Superlattice of three kinds of layer, with ε₁, ε₂, ε₃, ε₄, ε₅, ε₆, ε₇ and ε₈

An infinite stack has layers of kinds A, B and C. A bracket is 1 if the layers that end at i match it, forwards or backwards, and 0 otherwise, where a dot matches any layer. The energy is the sum over i of w = ε₁[C] + ε₂[AB] + ε₃[AC] + ε₄[BC] + ε₅[ABC] + ε₆[B.B] + ε₇[B.C] + ε₈[BAC]. Bound the least energy per layer, E₀, over all sequences, for (ε₁, ε₂, ε₃, ε₄, ε₅, ε₆, ε₇, ε₈) = (9, −4, −5, 5, 6, −1, −3, −4), (2, 1, 1, −2, 2, 1, −2, −2) and (3, −2, 1, 2, 1, 1, 1, 2).

A sequence is a walk v → v′ on 9 states, the last two symbols, and w(x) is the cost of appending x. For any function u, u(v′) − u(v) telescopes, so E₀ ≥ min [w + u(v′) − u(v)] over all steps. Any cycle's mean cost is an upper bound, and the best u reaches the minimum mean cycle.

For (9, −4, −5, 5, 6, −1, −3, −4), no step is cheaper than appending B to CA, so E₀ ≥ −4 − 3 − 4 = −11. Howard's policy iteration chooses one step p from each state, at first the cheapest. It keeps the best cycle, reroutes the states that miss it, and solves u(v) = w − (cycle mean) + u(v′) along p. The next round takes the steps of least w + u(v′). The table gives each round's p, after rerouting, and its u.

v | w(A) | w(B) | w(C) | p₁ | u₁ | p₂ | u₂
AA | 0 | −4 | 4 | B | 1/2 | B | 7/4
AB | −4 | 0 | 20 | A | 0 | A | 0
AC | −5 | 5 | 9 | A | −7 | A | −9/2
BA | 0 | −5 | −3 | B | −1/2 | C | −7/4
BB | −4 | −1 | 11 | A | 0 | A | 0
BC | −5 | 4 | 6 | A | −7 | A | −9/2
CA | 0 | −11 | 4 | B | −13/2 | B | −21/4
CB | 2 | −3 | 14 | B | 3/2 | B | 11/4
CC | −5 | 2 | 9 | A | −7 | A | −9/2

Gaps are relative to the full range of the energy per layer, from the minimum to the maximum mean cycle, 59/4.
Round 1: repeating (AB) gives E₀ ≤ −9/2. The worst step, BA → AC, gives E₀ ≥ −3 − 7 + 1/2 = −19/2, a gap of 34%.
Round 2: repeating (ACAB) gives E₀ ≤ −23/4. Take u = u₂. Then no excess Δ = w + u(v′) − u(v) + 23/4 is negative:

v | u | Δ(A) | Δ(B) | Δ(C)
AA | 7/4 | 23/4 | 0 | 7/2
AB | 0 | 0 | 23/4 | 85/4
AC | −9/2 | 0 | 18 | 59/4
BA | −7/4 | 37/4 | 5/2 | 0
BB | 0 | 0 | 19/4 | 49/4
BC | −9/2 | 0 | 17 | 47/4
CA | −21/4 | 51/4 | 0 | 21/2
CB | 11/4 | 13/4 | 0 | 25/2
CC | −9/2 | 0 | 15 | 59/4

Δ vanishes along AC → CA → AB → BA → AC, which repeats (ABAC), so E₀ = (ε₁ + 2ε₂ + 2ε₃ + 2ε₇ + 2ε₈)/4 = −23/4. No other cycle ties. A cheapest fault, …(ABAC) ABABAC (ABAC)…, pays 5/2 on BA → AB. Now vary ε₆ alone. As E₀ is concave, certificates at the crossings and limits (not shown) prove the whole table.

a ground state | E₀ | range
(B) | ε₆ | ε₆ ≤ −8
(AB) | (ε₆ − 8)/2 | −8 ≤ ε₆ ≤ −7/2
(ABAC) | −23/4 | ε₆ ≥ −7/2

For (2, 1, 1, −2, 2, 1, −2, −2), no step is cheaper than appending B to CC, so E₀ ≥ −2 − 2 = −4.

v | w(A) | w(B) | w(C) | p₁ | u₁ | p₂ | u₂
AA | 0 | 1 | 3 | C | 4 | C | 5
AB | 1 | 0 | 2 | B | 5/3 | B | 2
AC | 1 | −2 | 2 | B | −2/3 | B | 0
BA | 0 | 2 | −1 | C | 0 | C | 1
BB | 1 | 1 | −2 | C | 0 | C | 0
BC | 1 | −1 | 0 | B | 1/3 | C | 0
CA | 0 | −3 | 3 | B | 1/3 | B | 1
CB | 3 | −2 | 0 | B | −1/3 | B | 0
CC | 1 | −4 | 2 | B | −8/3 | B | −2

Gaps are relative to the full range, 4.
Round 1: repeating (CBB) gives E₀ ≤ −5/3. The worst step, BC → CC, gives E₀ ≥ −8/3 − 1/3 = −3, a gap of 33%.
Round 2: repeating (CCBB) gives E₀ ≤ −2. Take u = u₂. Then no excess Δ = w + u(v′) − u(v) + 2 is negative:

v | u | Δ(A) | Δ(B) | Δ(C)
AA | 5 | 2 | 0 | 0
AB | 2 | 2 | 0 | 2
AC | 0 | 4 | 0 | 2
BA | 1 | 6 | 5 | 0
BB | 0 | 4 | 3 | 0
BC | 0 | 4 | 1 | 0
CA | 1 | 6 | 0 | 4
CB | 0 | 6 | 0 | 2
CC | −2 | 6 | 0 | 4

Δ vanishes along CC → CB → BB → BC → CC, which repeats (BBCC), so E₀ = (ε₁ + ε₄ + 2ε₇)/2 = −2. No other cycle ties. A cheapest fault, …(BBCC) BBCBBCC (BBCC)…, pays 1 on BC → CB. Now vary ε₄ alone.

a ground state | E₀ | range
(BC) | (3 + 2ε₄)/2 | ε₄ ≤ −11/2
(BBC) | (2ε₄ − 1)/3 | −11/2 ≤ ε₄ ≤ −4
(BBCC) | (ε₄ − 2)/2 | −4 ≤ ε₄ ≤ 1
(ABAC) | −1/2 | ε₄ ≥ 1

For (3, −2, 1, 2, 1, 1, 1, 2), no step is cheaper than appending B to AA, so E₀ ≥ −2.

v | w(A) | w(B) | w(C) | p₁ | u₁
AA | 0 | −2 | 4 | B | −1/2
AB | −2 | 0 | 6 | A | 0
AC | 1 | 2 | 3 | A | 7/2
BA | 0 | −1 | 7 | B | 1/2
BB | −2 | 1 | 6 | A | 0
BC | 1 | 3 | 4 | A | 7/2
CA | 0 | 1 | 4 | A | 1
CB | −1 | 1 | 5 | A | 1
CC | 1 | 3 | 3 | A | 7/2

Round 1: repeating (AB) gives E₀ ≤ −3/2. Take u = u₁. Then no excess Δ = w + u(v′) − u(v) + 3/2 is negative:

v | u | Δ(A) | Δ(B) | Δ(C)
AA | −1/2 | 3/2 | 0 | 19/2
AB | 0 | 0 | 3/2 | 11
AC | 7/2 | 0 | 1 | 9/2
BA | 1/2 | 1/2 | 0 | 23/2
BB | 0 | 0 | 5/2 | 11
BC | 7/2 | 0 | 2 | 11/2
CA | 1 | 0 | 3/2 | 8
CB | 1 | 0 | 3/2 | 9
CC | 7/2 | 0 | 2 | 9/2

Δ vanishes along AB → BA → AB, which repeats (AB), so E₀ = (2ε₂ + ε₆)/2 = −3/2. No other cycle ties. A cheapest fault, …(AB) AAB (AB)…, pays 1/2 on BA → AA. Now vary ε₂ alone.

a ground state | E₀ | range
(AB) | (1 + 2ε₂)/2 | ε₂ ≤ −3/2
(AAB) | 2ε₂/3 | −3/2 ≤ ε₂ ≤ 0
(A) | 0 | ε₂ ≥ 0